A one-dimensional cluster A₄B₂ with contact forces

The real line holds four bosons A of mass 3 and two bosons B of mass 1. H = Σpᵢ²/2mᵢ + Σgᵢⱼδ(xᵢ − xⱼ) over 15 pairs (ħ = 1), where g(AA) = −1, g(AB) = −4 and g(BB) = −4. Is A₄B₂ stable, and where is the bottom E of its spectrum?

Decimal bounds, including those on the margin of stability, are rounded outwards (lower ones down, upper ones up). Percentages come from the printed bounds.

A pair of reduced mass μ has the cusp exp(−κ|x|), with κ = −μg: κ(AA) = 1 × 3/2 = 3/2, κ(AB) = 4 × 3/4 = 3 and κ(BB) = 4 × 1/2 = 2. So A₂ is bound at −½ × 3/2 × 1 = −3/4, AB is bound at −½ × 3 × 4 = −6 and B₂ is bound at −½ × 2 × 4 = −4.

Hall–Post: the internal kinetic energy is the sum of the pairs' relative ones with weights (mᵢ + mⱼ)/14, and each weight divides that pair's energy. That gives E ≥ −6 × (3/4)/(3/7) − 8 × 6/(2/7) − 4/(1/7) = −413/2 = −206.5000.

Barta: E is at least the least Hψ/ψ of any positive ψ. The product ψ of the 15 cusps cancels every δ, and decays in each gap at the rate a = Σκ of the pairs spanning it. With vᵢ = −∂ᵢ ln ψ/mᵢ, the nine orderings up to reflection have
ordering | a | v | Hψ/ψ = −Σ½mv² | probability, rounded to sum to 1
AAAABB | 21/2, 18, 45/2, 24, 14 | −7/2, −5/2, −3/2, −1/2, 10, 14 | −359/2 | 0.0883
AAABAB | 21/2, 18, 45/2, 37/2, 14 | −7/2, −5/2, −3/2, 4, 3/2, 14 | −281/2 | 0.1145
AAABBA | 21/2, 18, 45/2, 37/2, 21/2 | −7/2, −5/2, −3/2, 4, 8, 7/2 | −179/2 | 0.1526
AABAAB | 21/2, 18, 20, 37/2, 14 | −7/2, −5/2, −2, 1/2, 3/2, 14 | −263/2 | 0.1288
AABABA | 21/2, 18, 20, 37/2, 21/2 | −7/2, −5/2, −2, 1/2, 8, 7/2 | −161/2 | 0.1717
AABBAA | 21/2, 18, 20, 18, 21/2 | −7/2, −5/2, −2, 2, 5/2, 7/2 | −119/2 | 0.0883
ABAAAB | 21/2, 37/2, 20, 37/2, 14 | −7/2, −8, −1/2, 1/2, 3/2, 14 | −305/2 | 0.1253
ABAABA | 21/2, 37/2, 20, 37/2, 21/2 | −7/2, −8, −1/2, 1/2, 8, 7/2 | −203/2 | 0.0835
BAAAAB | 14, 37/2, 20, 37/2, 14 | −14, −3/2, −1/2, 1/2, 3/2, 14 | −407/2 | 0.0470
The least value, in BAAAAB, proves E ≥ −407/2 = −203.5000. The probabilities go as 1/Πa, halved for AABBAA, ABAABA and BAAAAB with no separate mirror image, and averaging with their unrounded values gives E ≤ −1228133/10342 ≤ −118.7519.

The v need not be a gradient. Squaring ∂ᵢ + mᵢvᵢ proves E ≥ −max Σ½mv² whenever the separation speeds of two neighbours, before and after their exchange, add up to at least −2g: 2 for AA, 8 for AB and 8 for BB. The optimum rounds to this, with v reversed and negated in mirror images.
ordering | v | Σ½mv²
AAAABB | −3.17, −2.17, −1.17, −0.17, 8, 12 | 128.2334
AAABAB | −3.7, −2.7, −1.7, 3.17, 3, 12.15 | 128.1407
AAABBA | −4.1, −3.1, −2.1, 3.06, 7.06, 5.91 | 128.24075
AABAAB | −4.25, −3.25, −1.6, 1.53, 2.53, 11.88 | 127.8974
AABABA | −4.67, −3.67, −1.84, 1, 6.98, 5.63 | 128.01505
AABBAA | −5.02, −4.02, −2, 2, 4.02, 5.02 | 128.0824
ABAAAB | −4.83, −6.31, 0.04, 1.04, 2.04, 11.45 | 128.31985
ABAABA | −5.26, −6.67, −0.5, 0.5, 6.67, 5.26 | 128.2417
BAAAAB | −10.98, −1.5, −0.5, 0.5, 1.5, 10.98 | 128.0604
In ABAAAB, for instance, AB has −1.48 + 9.48 = 8 with BAAAAB, BA has 6.35 + 1.65 = 8 with AABAAB, AA has 2 × 1 = 2 and AB has 9.41 − 1.41 = 8 with ABAABA. Hence E ≥ −128.31985.

For an upper bound, let the rate in a gap depend freely on the two groups that it separates: a = 13.2 for A–A₃B₂, 12.1 for B–A₄B, 21.1 for A₂–A₂B₂, 20 for AB–A₃B, 21.2 for B₂–A₄, 23.8 for A₃–AB₂ and 22.6 for A₂B–A₂B.
ordering | probability | v | Σ½mv² | contacts Σga
AAAABB | 0.1248 | −4.4, −79/30, −0.9, 13/15, 9.1, 12.1 | 156.4 | −13.2 − 21.1 − 23.8 − 84.8 − 48.4 = −191.3
AAABAB | 0.1322 | −4.4, −79/30, −0.9, 3.8, 79/30, 12.1 | 131.5 | −13.2 − 21.1 − 95.2 − 80 − 48.4 = −257.9
AAABBA | 0.1212 | −4.4, −79/30, −0.9, 3.8, 6.8, 4.4 | 100.0 | −13.2 − 21.1 − 95.2 − 80 − 52.8 = −262.3
AABAAB | 0.1393 | −4.4, −79/30, −1.5, 13/15, 79/30, 12.1 | 125.3 | −13.2 − 84.4 − 90.4 − 20 − 48.4 = −256.4
AABABA | 0.1277 | −4.4, −79/30, −1.5, 13/15, 6.8, 4.4 | 93.85 | −13.2 − 84.4 − 90.4 − 80 − 52.8 = −320.8
AABBAA | 0.0605 | −4.4, −79/30, −1.5, 1.5, 79/30, 4.4 | 81.13 | −13.2 − 84.4 − 90.4 − 84.4 − 13.2 = −285.6
ABAAAB | 0.1469 | −4.4, −6.8, −13/15, 13/15, 79/30, 12.1 | 138.0 | −52.8 − 80 − 22.6 − 20 − 48.4 = −223.8
ABAABA | 0.0673 | −4.4, −6.8, −13/15, 13/15, 6.8, 4.4 | 106.6 | −52.8 − 80 − 22.6 − 80 − 52.8 = −288.2
BAAAAB | 0.0801 | −12.1, −79/30, −13/15, 13/15, 79/30, 12.1 | 169.5 | −48.4 − 20 − 22.6 − 20 − 48.4 = −159.4
The unrounded entries give E ≤ −124.3631, and sums of 3, 8 and 24 such functions, which lack in–out correlation between identical particles, give −124.5795, −124.9233 and −125.1227 (0.78 s).

Against E ≤ −125.1227, relative gaps are 65% for Hall–Post, 63% for Barta and 2.4% for the unrounded v, whose bound is −128.1395 (20 ms). Uncertified, the optimum's multipliers (and the trial state) give probability 0.156 (0.152) to ABAAAB, 0.144 (0.139) to AABAAB and 0.143 (0.133) to AAABAB, the trial state's three likeliest orderings, while ⟨δ⟩ is 5.70 (6.01) for AA, 6.25 (6.00) for AB and 5.55 (5.36) for BB.

The same bound on the fragments gives thresholds of at least −83.2598 for A + A₃B₂, at least −54.4607 for B + A₄B, at least −48.5519 for A₂ + A₂B₂, at least −38.8066 for AB + A₃B, at least −33.7068 for A₂B + A₂B, at least −24.3575 for A₃ + AB₂ and −23/2 for B₂ + A₄. So A₄B₂ is stable, by at least 41.8629, or about 33% of |E|.